Barta's bound for the Heisenberg model on an 11-site fragment of the simple cubic lattice

For 11 spins 1/2, H = Σ Sᵢ·Sⱼ over 14 bonds: 1–6, 2–3, 2–5, 3–4, 3–6, 4–7, 5–6, 5–8, 6–7, 6–9, 6–11, 7–10, 8–9, 9–10. Bound the lowest energy E with total Sᶻ = 1/2, and the step from E to the lowest energy with Sᶻ = 3/2.

Bounds are rounded outwards (lower ones down, upper ones up) unless marked “about”. Errors and the step's range come from the printed bounds.

Rotating the sublattice {2,4,6,8,10} by π about z (Marshall) makes every exchange element −1/2, so E ≥ min Hψ/ψ for any ψ > 0 on the 462 configurations with 5 spins down. By Lieb–Mattis the ground state has spin (6 − 5)/2 = 1/2, so E is its energy. If a counts antiparallel bonds, ψ = 1 has Hψ/ψ = 3.5 − a. As a is at most 14 and averages 14×2×5×6/(11×10) = 84/11, −10.5 ≤ E ≤ −4.136.

Take ψ = tᵃ with t = 1.22. Exchanging an antiparallel bond's spins adds −½t^(the change in a) to the diagonal energy. The worst configuration at each a:
a | configurations | down spins of the worst | Hψ/ψ
14 | 1 | {2,4,6,8,10} | −3.5 − ½(8t⁻³ + 2t⁻⁵ + 4t⁻⁷) ≥ −6.571
13 | 2 | {1,3,5,7,9} | −3 − ½(9t⁻³ + 4t⁻⁵) ≥ −6.219
11 | 20 | {2,4,6,7,8} | −2 − ½(t³ + 2t⁻¹ + 6t⁻³ + 2t⁻⁵) ≥ −5.750
10 | 41 | {3,5,6,7,9} | −1.5 − ½(2t³ + 8t⁻¹) ≥ −6.595
9 | 50 | {3,5,6,7,8} | −1 − ½(6t + 3t⁻¹) ≥ −5.890
8 | 122 | {1,3,5,6,7} | −0.5 − ½(t⁵ + t³ + 2t + 4t⁻¹) ≥ −5.619
7 | 124 | {2,3,4,8,10} | −½(t⁷ + 2t + 4t⁻¹) ≥ −4.871
6 | 58 | {1,5,6,7,11} | 0.5 − ½(2t⁵ + 4t) ≥ −4.643
5 | 40 | {1,2,3,5,6} | 1 − ½(4t³ + t) ≥ −3.242
4 | 4 | {2,3,4,5,8} | 1.5 − ½(2t⁵ + 2t³) ≥ −3.019
So E ≥ −6.595. Raising t worsens the row a = 10, and lowering it a = 14. Numerically, those values of a hold 18% and 21% of the true state's weight.

For comparison, H is the sum of the stars of 2 and 6 bonds around {2,4,6,8,10}, with the minima −(2 + 2)/4 and −(6 + 2)/4, so E ≥ −4×1 − 2 = −6.

The eigenvector certifies −5.32075 ≤ E ≤ −5.32074. Barta's and Rayleigh's bounds, each optimized, with parameters counted after symmetry and errors relative to that upper end:
  tᵃ (1 parameter): −6.591 (24%) and −5.073 (4.7%)
  a factor per bond and site (6 parameters): −5.773 (8.5%) and −5.249 (1.3%)
  + pairs at distance 2 (11 parameters): −5.508 (3.5%) and −5.299 (0.41%)
  + all pairs (11 parameters): −5.508 (3.5%) and −5.299 (0.41%)
Rayleigh's best t is about 1.382, and at its unrounded value Barta's bound is about −7.6.

With 4 spins down, such functions give [−5.133, −4.898]. So by them alone the step lies between −5.133 + 5.299 = 0.166 and −4.898 + 5.508 = 0.61. That sector's eigenvector certifies [−4.92028, −4.92027], and the two eigenvectors narrow the difference to [0.40046, 0.40048].